The Neumann gap of a polyomino of 16 squares

· A B · · · ·
· C D E · · ·
F G H I J K L
M · · N · O ·
· · · P · · ·

With ∂ψ/∂n = 0 on the boundary of these 16 unit squares, the continuum −∇² has λ₁ = 0. Bound λ₂. Refine the bounds with high-order elements.

Bounds are rounded outwards (lower ones down, upper ones up). Widths come from the printed bounds.

Let m be the mean of ψ on a square. Over adjacent pairs, Σ(m − m′)² ≤ ∫|∇ψ|², and the variance within the squares is at most ∫|∇ψ|²/π². Adding the variances between and within them gives 1/λ₂ ≤ 1/a + 1/π², where a is the gap of the squares' graph Laplacian.

Dropping AC, CG and DH leaves a tree. Join every pair of squares by its path. By Cauchy–Schwarz, 16/a is at most the largest total length of the paths through one link.

link | smaller side | sizes | each side's summed distances to it | total length
EI | ABCDE | 5, 11 | 8, 22 | 5×11 + 11×8 + 5×22 = 253
DE | ABCD | 4, 12 | 4, 33 | 4×12 + 12×4 + 4×33 = 228
HI | FGHM | 4, 12 | 6, 25 | 4×12 + 12×6 + 4×25 = 220
IJ | JKLO | 4, 12 | 5, 26 | 4×12 + 12×5 + 4×26 = 212
GH | FGM | 3, 13 | 3, 37 | 3×13 + 13×3 + 3×37 = 189
JK | KLO | 3, 13 | 2, 38 | 3×13 + 13×2 + 3×38 = 179
FG | FM | 2, 14 | 1, 50 | 2×14 + 14×1 + 2×50 = 142
BD | AB | 2, 14 | 1, 46 | 2×14 + 14×1 + 2×46 = 134
IN | NP | 2, 14 | 1, 32 | 2×14 + 14×1 + 2×32 = 106
FM | M | 1, 15 | 0, 64 | 15 + 64 = 79
AB | A | 1, 15 | 0, 60 | 15 + 60 = 75
KL | L | 1, 15 | 0, 52 | 15 + 52 = 67
KO | O | 1, 15 | 0, 52 | 15 + 52 = 67
CD | C | 1, 15 | 0, 48 | 15 + 48 = 63
NP | P | 1, 15 | 0, 46 | 15 + 46 = 61

So a ≥ 16/253 and λ₂ ≥ 0.0628. The full Laplacian has the diagonal (2, 2, 3, 4, 2, 2, 3, 3, 4, 2, 3, 1, 1, 2, 1, 1). With 0.131 taken off it, the pivots are 1.87, 1.33, 2.12, 2.19, 1.41, 1.87, 1.60, 1.04, 0.946, 0.812, 1.64, 0.259, −3.37, 1.77, 0.0029, 0.092. Only M's is negative, so a > 0.131 and λ₂ ≥ 0.129. From above, try a bilinear ψ with these corner values:

  · −10  −9  −9   ·   ·   ·   ·
  · −10  −9  −6  −2   ·   ·   ·
−14 −12  −8  −3   3  15  22  24
−15 −14  −8   0   5  17  22  24
−16 −16   ·   3   3  22  21   ·
  ·   ·   ·   3   3   ·   ·   ·

Summed from A to P, ∫|∇ψ|² = (6 + 36 + 48 + 124 + 250 + 28 + 160 + 276 + 220 + 888 + 226 + 24 + 16 + 64 + 84 + 0)/6 = 1225/3, ∫ψ² = (3252 + 2466 + 3444 + 1582 + 268 + 6820 + 4048 + 948 + 166 + 4044 + 13108 + 19056 + 8380 + 298 + 15162 + 324)/36 = 41683/18 and ∫ψ = −3/4. Without its mean, ψ gives λ₂ ≤ 0.177. On triangles of diameter h, Crouzeix–Raviart elements with Liu's correction, and conforming linear ones, give these lower and upper bounds:

h | edges | lower | upper | width/upper | time
1 | 110 | 0.139 | 0.178 | 22% | 10 ms
1/2 | 412 | 0.149 | 0.165 | 9.7% | 20 ms
1/4 | 1592 | 0.1538 | 0.1600 | 3.9% | 40 ms
1/8 | 6256 | 0.1556 | 0.1581 | 1.6% | 0.3 s (also bounding λ₃ to λ₆)

The finest mesh also proves λ₃ ≥ ρ = 0.345. For a normalized trial state u of energy Λ < ρ and a field σ with div σ = −Λu and σ·n = 0 on the walls, let η² = ∫|σ − ∇u|². Lehmann–Goerisch gives 1/λ₂ ≤ 1/Λ + ρη²/(Λ²(ρ − Λ)).

degree | triangles | η² | lower | upper Λ | width/upper | time
2 | 64 | 0.0048 | 0.1517 | 0.1602 | 5.3% | 20 ms
3 | 256, graded | 6.1×10⁻⁵ | 0.15677 | 0.156891 | 0.077% | 50 ms
4 | 448, graded | 1.7×10⁻⁶ | 0.1568443 | 0.1568475 | 0.0020% | 0.1 s